Be₂⁶⁺ at a bond length of 1, lowest ³Σu⁺ state: a two-sided bound from Temple's inequality, with a James–Coolidge function

Electrons 1 and 2 move around two fixed nuclei on the z axis: A, of charge 4, at z = −0.5, and B, of charge 4, at z = 0.5. Electron 1's distances from them are a₁ and b₁, electron 2's are a₂ and b₂, u is the distance between the electrons, and ∇ acts on the coordinates of both. E is the lowest level that is unchanged by rotations about the axis and by reflections in planes through it, is odd in z, and is antisymmetric in 1 and 2. In atomic units, without the constant Coulomb energy between A and B,
  H = −∇²/2 + V, with V = −4/a₁ − 4/a₂ − 4/b₁ − 4/b₂ + 1/u.
The task is to bound E from both sides, without a basis set. Proved bounds are rounded outwards at each step, starting from unrounded values, and the window comes from the printed bounds.

Use the prolate spheroidal coordinates λ₁ = (a₁ + b₁)/1 and μ₁ = (a₁ − b₁)/1, let p₁ = λ₁² − μ₁², and likewise for electron 2, so that V = 1/u − 16λ₁/p₁ − 16λ₂/p₂. The state is a function of λ₁, μ₁, λ₂, μ₂ and u that is antisymmetric in 1 and 2, and odd when μ₁ and μ₂ both change sign. With Δ = ∇²,
  |∇λ₁|² = 4(λ₁² − 1)/p₁, |∇μ₁|² = 4(1 − μ₁²)/p₁, |∇u|² = 2, Δλ₁ = 8λ₁/p₁, Δμ₁ = −8μ₁/p₁, Δu = 4/u,
  ∇λ₁·∇u = (λ₁(p₁ − λ₂² − μ₂² + 4u²) + 2λ₂μ₁μ₂)/(2up₁),
  ∇μ₁·∇u = −(μ₁(−p₁ − λ₂² − μ₂² + 4u²) + 2λ₁λ₂μ₂)/(2up₁),
and likewise with 1 and 2 exchanged. The other products of gradients are 0.

Let E₁ be the next level among states of this form. On these states (H − E)(H − E₁) ≥ 0, as no level lies between. For a trial state with mean ⟨H⟩ < E₁ and variance σ² = ⟨H²⟩ − ⟨H⟩², that gives
  ⟨H⟩ − σ²/(E₁ − ⟨H⟩) ≤ E ≤ ⟨H⟩ (Temple's inequality).
E₁ may be replaced by a proved lower bound that is still above ⟨H⟩, but not by a variational estimate, which is too high. So first bound E₁ from below.

Leaving out the repulsion can only lower each level, and leaves sums of two orbital energies. The two orbitals have opposite angular momenta about the axis, and a larger angular momentum costs more. The lowest such state of this form is 1σg1σu, and every other is at least as high as 1σg2σu, 2σg1σu or 1πu1πg.

To bound the orbital energies from below, let T = (k² − ∇²)/2 for one electron, and let −U be its attraction to the nuclei. By the Birman–Schwinger principle, it has as many levels below −k²/2 as kT⁻¹U has eigenvalues above k. For one nucleus of charge Z, that operator's eigenvalues are Z/n, and its eigenfunctions are the Sturmians of shell n, which are hydrogen-like orbitals that all have the exponent k. Keep the shells n ≤ N on each nucleus, and raise its other eigenvalues to Z/(N + 1). The result is the constant 8/(N + 1) plus an operator of finite rank, whose eigenvalues come from the Sturmians' overlaps, such as (1 + kR) exp(−kR) for two 1s Sturmians a distance R apart. Solving for k, separately for each parity in x, y and z, gives these lower bounds:
  orbital | N = 1 | N = 2 | N = 3
  1σg | −18.21 | −14.73 | −13.54
  2σg | −8.01 | −6.48 | −5.57
  1σu | −17.80 | −13.87 | −12.33
  1πu | −8.01 | −6.15 | −5.74
  2σu | −8.01 | −5.46 | −4.56
  1πg | −8.01 | −4.86 | −4.01
Those for N = 3 were verified in interval arithmetic. They give −18.10 for 1σg2σu, −17.90 for 2σg1σu and −9.75 for 1πu1πg, which proves E₁ ≥ −18.1.

Now take ψ = P exp(−S), with P a polynomial and S = α(λ₁ + λ₂). Then
  Hψ = (WP + ∇S·∇P − ΔP/2) exp(−S), with W = V + ΔS/2 − |∇S|²/2.
If every term of P has a factor 1 + u/2 or u², the term P/u cancels from Hψ, which simplifies the integrals, though a triplet's exact cusp would need 1 + u/4. The variance is the mean square of Hψ/ψ − ⟨H⟩, the deviation of the local energy. The tables of regions show where that is large, but do not steer the search. Each round screens the unused terms in a fixed list of 48, with rough integrals and exponents. It shortlists the three that look best and, at random, up to three that look poorer, optimizes these more accurately, and keeps whichever gives the least σ². From round 4 on, it also keeps the runner-up, not counting near-ties, if that cuts σ² by a further 12% or so. For each state that is kept, P is optimized again after S is rounded. These rounds are only computed, and the last state is then treated rigorously.

Start with S = 2.4(λ₁ + λ₂) and P = (1 + u/2)(μ₁ − μ₂).
Then ⟨H⟩ ≈ −21.47 and σ² ≈ 30. Temple's correction is about 30/3.4 ≈ 8.8.

Round 1. Of five regions, which may overlap, these have the largest shares of the variance:
  region | probability | share of σ² | mean deviation there
  an electron within 0.1 of a nucleus | 7% | 50% | −10
  an electron over 0.5 from both nuclei | 46% | 29% | 0.7
  μ₁μ₂ < −0.4 | 34% | 58% | −4
With the parameters that minimize σ² for each shortlisted term:
  term | its coefficient | ⟨H⟩ | σ²
  u²(λ₁λ₂μ₁ − λ₁λ₂μ₂) | 2.6 | −22.16 | 18.3
  (1 + u/2)(λ₁μ₁³μ₂² − λ₂μ₁²μ₂³) | 1.7 | −22.57 | 9.84
  u²(μ₁²μ₂ − μ₁μ₂²) | −2.9 | −22.56 | 7.62
  u²(μ₁³ − μ₂³) | 1.5 | −22.42 | 9.44
  u²(μ₁ − μ₂) | 3.0 | −22.18 | 17.1
  (1 + u/2)(λ₁λ₂μ₁²μ₂ − λ₁λ₂μ₁μ₂²) | −1.6 | −22.26 | 16.2
Keep u²(μ₁²μ₂ − μ₁μ₂²). Rounded, S = 2.6(λ₁ + λ₂) and P = (1 + u/2)(μ₁ − μ₂) − 3u²(μ₁²μ₂ − μ₁μ₂²).
Then ⟨H⟩ ≈ −22.55 and σ² ≈ 7.7. Temple's correction is about 7.7/4.5 ≈ 1.7.

Round 2. Of five regions, which may overlap, these have the largest shares of the variance:
  region | probability | share of σ² | mean deviation there
  an electron within 0.1 of a nucleus | 10% | 22% | −1.6
  an electron over 0.5 from both nuclei | 36% | 47% | −0.1
  μ₁μ₂ < −0.4 | 66% | 31% | 0.3
With the parameters that minimize σ² for each shortlisted term:
  term | its coefficient | ⟨H⟩ | σ²
  (1 + u/2)(λ₁²μ₁³ − λ₂²μ₂³) | 0.40 | −22.71 | 4.18
  (1 + u/2)(λ₂²μ₁²μ₂ − λ₁²μ₁μ₂²) | −0.18 | −22.57 | 7.31
  (1 + u/2)(λ₁λ₂μ₁²μ₂ − λ₁λ₂μ₁μ₂²) | −0.31 | −22.53 | 7.32
Two more, within 2% of the best, are left out of the table.
Keep (1 + u/2)(λ₁²μ₁³ − λ₂²μ₂³). Rounded, S = 2.74(λ₁ + λ₂) and P = (1 + u/2)(μ₁ − μ₂ + 0.4(λ₁²μ₁³ − λ₂²μ₂³)) − 3u²(μ₁²μ₂ − μ₁μ₂²).
Then ⟨H⟩ ≈ −22.72 and σ² ≈ 4.2. Temple's correction is about 4.2/4.6 ≈ 0.91.

Round 3. Of five regions, which may overlap, these have the largest shares of the variance:
  region | probability | share of σ² | mean deviation there
  an electron within 0.1 of a nucleus | 10% | 27% | −0.9
  an electron over 0.5 from both nuclei | 35% | 36% | −0.4
  μ₁μ₂ < −0.4 | 62% | 36% | 0.2
With the parameters that minimize σ² for each shortlisted term:
  term | its coefficient | ⟨H⟩ | σ²
  (1 + u/2)(λ₂μ₁⁴μ₂ − λ₁μ₁μ₂⁴) | −0.44 | −22.75 | 2.72
  (1 + u/2)(λ₂μ₁³ − λ₁μ₂³) | 0.057 | −22.72 | 4.13
  (1 + u/2)(μ₁⁴μ₂ − μ₁μ₂⁴) | −0.62 | −22.76 | 2.63
  (1 + u/2)(μ₁²μ₂ − μ₁μ₂²) | −1.0 | −22.75 | 2.89
Keep (1 + u/2)(μ₁⁴μ₂ − μ₁μ₂⁴). Rounded, S = 2.7(λ₁ + λ₂) and P = (1 + u/2)(μ₁ − μ₂ + 0.4(λ₁²μ₁³ − λ₂²μ₂³) − 0.6(μ₁⁴μ₂ − μ₁μ₂⁴)) − 2.3u²(μ₁²μ₂ − μ₁μ₂²).
Then ⟨H⟩ ≈ −22.75 and σ² ≈ 2.7. Temple's correction is about 2.7/4.7 ≈ 0.57.

Round 4. Of five regions, which may overlap, these have the largest shares of the variance:
  region | probability | share of σ² | mean deviation there
  an electron within 0.1 of a nucleus | 10% | 14% | −0.1
  an electron over 0.5 from both nuclei | 35% | 46% | −0.3
  μ₁μ₂ < −0.4 | 61% | 32% | 0.1
With the parameters that minimize σ² for each shortlisted term:
  term | its coefficient | ⟨H⟩ | σ²
  (1 + u/2)(λ₁λ₂μ₁³ − λ₁λ₂μ₂³) | 0.25 | −22.77 | 2.16
  u³(μ₁³ − μ₂³) | no gain (meaning under about 1%)
  (1 + u/2)(λ₁λ₂μ₁ − λ₁λ₂μ₂) | 0.20 | −22.77 | 2.52
Two more, within 2% of the best, are left out of the table.
Keep (1 + u/2)(λ₁λ₂μ₁³ − λ₁λ₂μ₂³). Rounded, S = 2.6(λ₁ + λ₂) and P = (1 + u/2)(μ₁ − μ₂ + 0.2(λ₁²μ₁³ − λ₂²μ₂³) − 0.7(μ₁⁴μ₂ − μ₁μ₂⁴) + 0.26(λ₁λ₂μ₁³ − λ₁λ₂μ₂³)) − 2u²(μ₁²μ₂ − μ₁μ₂²).
Then ⟨H⟩ ≈ −22.77 and σ² ≈ 2.2. Temple's correction is about 2.2/4.7 ≈ 0.47.

Round 5. Of five regions, which may overlap, these have the largest shares of the variance:
  region | probability | share of σ² | mean deviation there
  an electron within 0.1 of a nucleus | 10% | 16% | −0.5
  an electron over 0.5 from both nuclei | 38% | 40% | 0.1
  μ₁μ₂ < −0.4 | 61% | 34% | within ±0.05
With the parameters that minimize σ² for each shortlisted term:
  term | its coefficient | ⟨H⟩ | σ²
  (1 + u/2)(λ₁λ₂μ₁²μ₂ − λ₁λ₂μ₁μ₂²) | −0.47 | −22.78 | 1.71
  (1 + u/2)(μ₁²μ₂ − μ₁μ₂²) | −0.80 | −22.79 | 1.52
  (1 + u/2)(λ₂³μ₁ − λ₁³μ₂) | no gain
  u³(μ₁³ − μ₂³) | −0.26 | −22.78 | 2.06
  (1 + u/2)(λ₁λ₂μ₁ − λ₁λ₂μ₂) | 0.34 | −22.78 | 1.94
One more, within 2% of the best, is left out of the table.
Keep (1 + u/2)(μ₁²μ₂ − μ₁μ₂²). Rounded, S = 2.6(λ₁ + λ₂) and P = (1 + u/2)(μ₁ − μ₂ + 0.2(λ₁²μ₁³ − λ₂²μ₂³) − 0.6(μ₁⁴μ₂ − μ₁μ₂⁴) + 0.3(λ₁λ₂μ₁³ − λ₁λ₂μ₂³) − 0.8(μ₁²μ₂ − μ₁μ₂²)) − 1.5u²(μ₁²μ₂ − μ₁μ₂²).
Then ⟨H⟩ ≈ −22.79 and σ² ≈ 1.5. Temple's correction is about 1.5/4.7 ≈ 0.32.

Round 6. With the parameters that minimize σ² for each shortlisted term:
  term | its coefficient | ⟨H⟩ | σ²
  u³(μ₁ − μ₂) | −0.19 | −22.796 | 1.44
  (1 + u/2)(μ₁⁴μ₂³ − μ₁³μ₂⁴) | −0.67 | −22.801 | 1.11
  u²(λ₂²μ₁ − λ₁²μ₂) | no gain
  (1 + u/2)(λ₁μ₁³μ₂² − λ₂μ₁²μ₂³) | 0.92 | −22.808 | 0.951
  (1 + u/2)(λ₂²μ₁²μ₂ − λ₁²μ₁μ₂²) | −0.12 | −22.798 | 1.47
  (1 + u/2)(μ₁³μ₂² − μ₁²μ₂³) | 0.90 | −22.805 | 1.06
Keep (1 + u/2)(λ₁μ₁³μ₂² − λ₂μ₁²μ₂³). Rounded, S = 2.5(λ₁ + λ₂) and P = (1 + u/2)(μ₁ − μ₂ + 0.06(λ₁²μ₁³ − λ₂²μ₂³) − 0.6(μ₁⁴μ₂ − μ₁μ₂⁴) + 0.4(λ₁λ₂μ₁³ − λ₁λ₂μ₂³) − 0.9(μ₁²μ₂ − μ₁μ₂²) + 0.9(λ₁μ₁³μ₂² − λ₂μ₁²μ₂³)) − 0.1u²(μ₁²μ₂ − μ₁μ₂²).
Then ⟨H⟩ ≈ −22.804 and σ² ≈ 0.98. Temple's correction is about 0.98/4.7 ≈ 0.21.

Round 7. Of five regions, which may overlap, these have the largest shares of the variance:
  region | probability | share of σ² | mean deviation there
  an electron within 0.1 of a nucleus | 10% | 23% | −0.2
  an electron over 0.5 from both nuclei | 37% | 57% | within ±0.05
  μ₁μ₂ < −0.4 | 60% | 21% | 0.1
With the parameters that minimize σ² for each shortlisted term:
  term | its coefficient | ⟨H⟩ | σ²
  (1 + u/2)(λ₁μ₁³ − λ₂μ₂³) | 0.76 | −22.818 | 0.671
  (1 + u/2)(μ₁³ − μ₂³) | 0.58 | −22.823 | 0.574
  u²(λ₂μ₁³ − λ₁μ₂³) | −0.065 | −22.809 | 0.942
  u²(μ₁ − μ₂) | no gain
  (1 + u/2)(λ₂μ₁³ − λ₁μ₂³) | 0.33 | −22.814 | 0.791
Keep (1 + u/2)(μ₁³ − μ₂³). Rounded, S = 2.3(λ₁ + λ₂) and P = (1 + u/2)(μ₁ − μ₂ + 0.07(λ₁²μ₁³ − λ₂²μ₂³) − 0.8(μ₁⁴μ₂ − μ₁μ₂⁴) − 0.005(λ₁λ₂μ₁³ − λ₁λ₂μ₂³) − (μ₁²μ₂ − μ₁μ₂²) + 1.2(λ₁μ₁³μ₂² − λ₂μ₁²μ₂³) + 0.59(μ₁³ − μ₂³)) + 0.6u²(μ₁²μ₂ − μ₁μ₂²).
Then ⟨H⟩ ≈ −22.820 and σ² ≈ 0.59. Temple's correction is about 0.59/4.7 ≈ 0.13.

Round 8. With the parameters that minimize σ² for each shortlisted term:
  term | its coefficient | ⟨H⟩ | σ²
  u³(λ₁μ₁ − λ₂μ₂) | no gain
  (1 + u/2)(λ₁μ₁ − λ₂μ₂) | 0.42 | −22.829 | 0.455
  (1 + u/2)(λ₂μ₁⁴μ₂ − λ₁μ₁μ₂⁴) | no gain
  (1 + u/2)(μ₁⁴μ₂³ − μ₁³μ₂⁴) | −0.42 | −22.824 | 0.473
One more, within 2% of the best, is left out of the table.
The table's best two together give σ² ≈ 0.383.
Keep (1 + u/2)(λ₁μ₁ − λ₂μ₂) and (1 + u/2)(μ₁⁴μ₂³ − μ₁³μ₂⁴). Rounded, S = 2.3(λ₁ + λ₂) and P = (1 + u/2)(μ₁ − μ₂ − 0.007(λ₁²μ₁³ − λ₂²μ₂³) − 0.8(μ₁⁴μ₂ − μ₁μ₂⁴) − 0.01(λ₁λ₂μ₁³ − λ₁λ₂μ₂³) − 1.8(μ₁²μ₂ − μ₁μ₂²) + 1.2(λ₁μ₁³μ₂² − λ₂μ₁²μ₂³) + μ₁³ − μ₂³ + 0.3(λ₁μ₁ − λ₂μ₂) − 0.5(μ₁⁴μ₂³ − μ₁³μ₂⁴)) + 0.7u²(μ₁²μ₂ − μ₁μ₂²).
Then ⟨H⟩ ≈ −22.829 and σ² ≈ 0.39. Temple's correction is about 0.39/4.7 ≈ 0.083.

Round 9. Of five regions, which may overlap, these have the largest shares of the variance:
  region | probability | share of σ² | mean deviation there
  an electron within 0.1 of a nucleus | 10% | 20% | 0.1
  an electron over 0.5 from both nuclei | 38% | 54% | 0.1
  μ₁μ₂ < −0.4 | 60% | 19% | 0.04
With the parameters that minimize σ² for each shortlisted term:
  term | its coefficient | ⟨H⟩ | σ²
  u²(λ₁μ₁ − λ₂μ₂) | −0.22 | −22.834 | 0.309
  (1 + u/2)(λ₁μ₁⁴μ₂ − λ₂μ₁μ₂⁴) | no gain
  u²(μ₁ − μ₂) | −0.52 | −22.836 | 0.246
  (1 + u/2)(λ₁μ₁²μ₂ − λ₂μ₁μ₂²) | no gain
  u²(μ₁⁴μ₂ − μ₁μ₂⁴) | −0.84 | −22.831 | 0.286
The table's best two together give σ² ≈ 0.186.
Keep u²(μ₁ − μ₂) and u²(μ₁⁴μ₂ − μ₁μ₂⁴). Rounded, S = 2.3(λ₁ + λ₂) and P = (1 + u/2)(μ₁ − μ₂ + 0.0008(λ₁²μ₁³ − λ₂²μ₂³) − 0.6(μ₁⁴μ₂ − μ₁μ₂⁴) − 0.02(λ₁λ₂μ₁³ − λ₁λ₂μ₂³) − 2.6(μ₁²μ₂ − μ₁μ₂²) + λ₁μ₁³μ₂² − λ₂μ₁²μ₂³ + 1.2(μ₁³ − μ₂³) + 0.6(λ₁μ₁ − λ₂μ₂) − 0.5(μ₁⁴μ₂³ − μ₁³μ₂⁴)) + 0.7u²(μ₁²μ₂ − μ₁μ₂²) − 0.5u²(μ₁ − μ₂) − 0.7u²(μ₁⁴μ₂ − μ₁μ₂⁴).
Then ⟨H⟩ ≈ −22.836 and σ² ≈ 0.19. Temple's correction is about 0.19/4.7 ≈ 0.040.

Round 10. With the parameters that minimize σ² for each shortlisted term:
  term | its coefficient | ⟨H⟩ | σ²
  u²(λ₂μ₁ − λ₁μ₂) | 0.26 | −22.837 | 0.158
  u²(μ₁³μ₂² − μ₁²μ₂³) | −0.88 | −22.838 | 0.151
  u³(μ₁²μ₂ − μ₁μ₂²) | 0.26 | −22.837 | 0.178
One more, within 2% of the best, is left out of the table.
Keep u²(μ₁³μ₂² − μ₁²μ₂³). Rounded, S = 2.3(λ₁ + λ₂) and P = (1 + u/2)(μ₁ − μ₂ − 0.02(λ₁²μ₁³ − λ₂²μ₂³) − 0.46(μ₁⁴μ₂ − μ₁μ₂⁴) + 0.04(λ₁λ₂μ₁³ − λ₁λ₂μ₂³) − 2.5(μ₁²μ₂ − μ₁μ₂²) + 1.1(λ₁μ₁³μ₂² − λ₂μ₁²μ₂³) + 1.1(μ₁³ − μ₂³) + 0.57(λ₁μ₁ − λ₂μ₂) − 0.9(μ₁⁴μ₂³ − μ₁³μ₂⁴)) + 0.4u²(μ₁²μ₂ − μ₁μ₂²) − 0.5u²(μ₁ − μ₂) − 0.9u²(μ₁⁴μ₂ − μ₁μ₂⁴) − 0.9u²(μ₁³μ₂² − μ₁²μ₂³).
Then ⟨H⟩ ≈ −22.838 and σ² ≈ 0.16. Temple's correction is about 0.16/4.7 ≈ 0.034.

Round 11. Of five regions, which may overlap, these have the largest shares of the variance:
  region | probability | share of σ² | mean deviation there
  an electron within 0.1 of a nucleus | 10% | 24% | within ±0.05
  an electron over 0.5 from both nuclei | 37% | 50% | −0.01
  μ₁μ₂ < −0.4 | 60% | 26% | 0.03
With the parameters that minimize σ² for each shortlisted term:
  term | its coefficient | ⟨H⟩ | σ²
  u²(λ₂μ₁ − λ₁μ₂) | 0.19 | −22.838 | 0.133
  u³(μ₁ − μ₂) | 0.18 | −22.838 | 0.139
  (1 + u/2)(λ₁λ₂μ₁ − λ₁λ₂μ₂) | 0.13 | −22.838 | 0.136
  (1 + u/2)(λ₂μ₁⁴μ₂ − λ₁μ₁μ₂⁴) | no gain
Keep u²(λ₂μ₁ − λ₁μ₂). Rounded, S = 2.3(λ₁ + λ₂) and P = (1 + u/2)(μ₁ − μ₂ + 0.002(λ₁²μ₁³ − λ₂²μ₂³) − 0.46(μ₁⁴μ₂ − μ₁μ₂⁴) − 0.01(λ₁λ₂μ₁³ − λ₁λ₂μ₂³) − 2.7(μ₁²μ₂ − μ₁μ₂²) + 1.2(λ₁μ₁³μ₂² − λ₂μ₁²μ₂³) + 1.2(μ₁³ − μ₂³) + 0.64(λ₁μ₁ − λ₂μ₂) − 0.9(μ₁⁴μ₂³ − μ₁³μ₂⁴)) + 0.6u²(μ₁²μ₂ − μ₁μ₂²) − 0.87u²(μ₁ − μ₂) − 0.9u²(μ₁⁴μ₂ − μ₁μ₂⁴) − 0.8u²(μ₁³μ₂² − μ₁²μ₂³) + 0.2u²(λ₂μ₁ − λ₁μ₂).
Then ⟨H⟩ ≈ −22.838 and σ² ≈ 0.14. Temple's correction is about 0.14/4.7 ≈ 0.030.
One more round still finds a gain, but only 11 rounds were planned, so stop here.

For the last state kept, Neumann's expansion of 1/u reduces the integrals to one dimension, where they were enclosed in interval arithmetic. One term of (Hψ)² has a factor 1/u², which that expansion can't treat. It is the square of a vector's component along the line between the electrons, and where they are close it was bounded by the whole vector's square, which adds a little to the variance. The result is ⟨H⟩ ≈ −22.83807 and σ² ≤ 0.139. Temple's correction is at most 0.139/4.73 ≤ 0.0294, which proves −22.8675 ≤ E ≤ −22.8380, a window of 0.030.